Casimir inequalities for a spin-(1, ½, 1, ½) Heisenberg strip with four sites, one triangle and one square per cell

Each cell n ∈ ℤ has spins aₙ, bₙ, cₙ and dₙ of lengths 1, ½, 1 and ½ (ħ = 1), and

H = Σₙ [aₙ·bₙ + bₙ·cₙ + aₙ·cₙ + aₙ·dₙ + dₙ·cₙ₊₁ + bₙ·aₙ₊₁ + cₙ·bₙ₊₁].

Bound the ground-state energy per cell, e, in exact rationals by adding angular momenta.

Bounds and percentage ranges are rounded outwards (lower ends down, upper ends up), but a fraction's decimal after ≈ is rounded to the nearest. The gap and percentages come from the printed bounds.

Averaged over n, let x = ⟨aₙ·bₙ + bₙ·cₙ⟩/2, y = ⟨aₙ·cₙ⟩, z = ⟨aₙ·dₙ + dₙ·cₙ₊₁⟩/2 and u = ⟨bₙ·aₙ₊₁ + cₙ·bₙ₊₁⟩/2, so that e = 2x + y + 2z + 2u. A block here is two groups of spins, with one coupling inside each and one between them. The pairs in a group of total length A add up to [A(A + 1) − Σs(s + 1)]/2, and groups of lengths A ≥ B have a scalar product in [−B(A + 1), AB]. A block's lowest level, averaged over its images under the lattice's symmetries, is a linear inequality on the means, and a linear program combines these.

Single bonds give x ≥ −1, y ≥ −2, z ≥ −1 and u ≥ −1, so e ≥ −2 − 2 − 2 − 2 = −8.

Blocks of three spins:
- (a₁ + b₁ + c₁)² ≥ 3/4 (spin ½ or more) puts its three pairs' sum at or above (3/4 − 2×2 − 3/4)/2, so 2x + y ≥ −2 (the last optimum had −4).
- d₁·(a₁ + c₂) ≥ −½×(2 + 1), so z ≥ −3/4 (was −1).
- b₂·(c₁ + a₃) ≥ −½×(2 + 1), so u ≥ −3/4 (was −1).
Then e = (2x + y) + 2z + 2u ≥ −2 − 3/2 − 3/2 = −5. An optimal point is x = −1/2, y = −1, z = −3/4, u = −3/4. Such blocks of four, five or six gain nothing in x, y, z and u alone.

Bring in the uncoupled p = ⟨cₙ·dₙ + dₙ·aₙ₊₁⟩/2, q = ⟨cₙ·aₙ₊₁⟩ and r = ⟨aₙ·aₙ₊₁ + cₙ·cₙ₊₁⟩/2, which must cancel in the end:
- With a₂ + c₂ of length 0, 1 or 2, 2 (a₂ + c₂)·(d₁ + b₂ + d₂) + 5 a₂·c₂ is at least 0 − 10 = −10, −5 − 5 = −10 or −9 + 5 = −4, so 4x + 5y + 4z + 4p ≥ −10.
- With a₁ + c₁ + a₂ of length 0, 1, 2 or 3, 4 b₁·(a₁ + c₁ + a₂) + a₁·c₁ + a₁·a₂ + c₁·a₂ is at least 0 − 3 = −3, −4 − 2 = −6, −6 + 0 = −6 or −8 + 3 = −5, so 8x + y + 4u + q + r ≥ −6.
- a₂·(b₁ + c₂ + d₂) ≥ −1×(2 + 1), so y + z + u ≥ −3.
- With a₁ + c₁ + d₁ of length ½, 3/2 or 5/2, −3 a₂·(a₁ + c₁ + d₁) + 2 (a₁·c₁ + a₁·d₁ + c₁·d₁) is at least −3/2 − 4 = −11/2, −9/2 − 1 = −11/2 or −15/2 + 4 = −7/2, so 2y + 2z − p − 3q − 3r ≥ −11/2.
Then e = (1/50)(4x + 5y + 4z + 4p) + (6/25)(8x + y + 4u + q + r) + (1/2)(y + z + u) + (2/25)(2y + 2z − p − 3q − 3r) + (63/50)z + (27/50)u ≥ −1/5 − 36/25 − 3/2 − 11/25 − 189/200 − 81/200 = −493/100 = −4.93. An optimal point is x = −43/200, y = −3/2, z = −3/4, u = −3/4, p = 17/50, q = −8/75, r = 49/150.

All two-group blocks of up to six among seven consecutive spins (ordered a₁, b₁, c₁, d₁, a₂, …), with 15 unknowns, give e ≥ −4.4997 from 15 inequalities, a separate certificate that is not printed. The uncoupled p, q and r were picked with hindsight, by trying subsets of the means in this program's certificate.

From above, take products of blocks in which two groups at full length are coupled to their least total spin. The projection theorem gives the moments, and a bond between blocks has their product. Periods of 1 and 2 cells were searched.
- Single spins, repeated every cell: point a₁, c₁ up and b₁, d₁ down. Then x = −1/2, y = 1, z = −1/2 and u = −1/2, so e ≤ −2.
- Pairs, repeated every two cells: couple a₁ with c₁ to a singlet, so that ⟨a₁·c₁⟩ = −2; couple a₂ with b₁ to total spin ½, pointing up, so that ⟨b₁·a₂⟩ = −1, ⟨aᶻ₂⟩ = 2/3 and ⟨bᶻ₁⟩ = −1/6; likewise c₂ with b₂, pointing down; point d₁ up and d₂ down. Then x = (2×0 + 1/9 − 1)/4 = −2/9, y = (−2 − 4/9)/2 = −11/9, z = (2×0 − 2×1/3)/4 = −1/6 and u = (−1 + 2×0 + 1/9)/4 = −2/9, so e ≤ −22/9 ≈ −2.4444.
- Up to four spins, repeated every cell: couple a₁ + b₂ (spin 3/2) with c₁ + d₁ (spin 3/2) to a singlet, so that, for example, ⟨a₁·c₁⟩ = −5/3, ⟨a₁·d₁⟩ = −5/6 and ⟨d₁·b₂⟩ = −5/12. Then x = 0, y = −5/3, z = (−5/6 + 0)/2 = −5/12 and u = (0 − 5/6)/2 = −5/12, so e ≤ −10/3 ≈ −3.3333.

Numerically, locally translation-invariant density matrices on 9 spins certify e ≥ −4.220 (2 s for the best cluster tried), and a matrix-product state of bond dimension 32 certifies e ≤ −3.932 (2 s). The gap between the rational bounds −4.4997 (from all two-group blocks) and −10/3 is 1.17, about 30% of |e| ≈ 3.932. By the numerical bounds, the rational lower bound's own error is 23 to 49% of that gap.

The matrix-product state has x = −0.067, y = −1.366, z = −0.599, u = −0.617, p = 0.317, q = 0.273 and r = −0.239 (uncertified). Its excess over −493/100, which includes its own error, is the sum of each inequality's slack times its multiplier:

inequality | slack | multiplier | product
4x + 5y + 4z + 4p ≥ −10 | 1.774 | 1/50 | 0.035
8x + y + 4u + q + r ≥ −6 | 1.664 | 6/25 | 0.399
y + z + u ≥ −3 | 0.418 | 1/2 | 0.209
2y + 2z − p − 3q − 3r ≥ −11/2 | 1.151 | 2/25 | 0.092
z ≥ −3/4 | 0.151 | 63/50 | 0.190
u ≥ −3/4 | 0.133 | 27/50 | 0.072

These products, from the rounded means, add up to 0.997.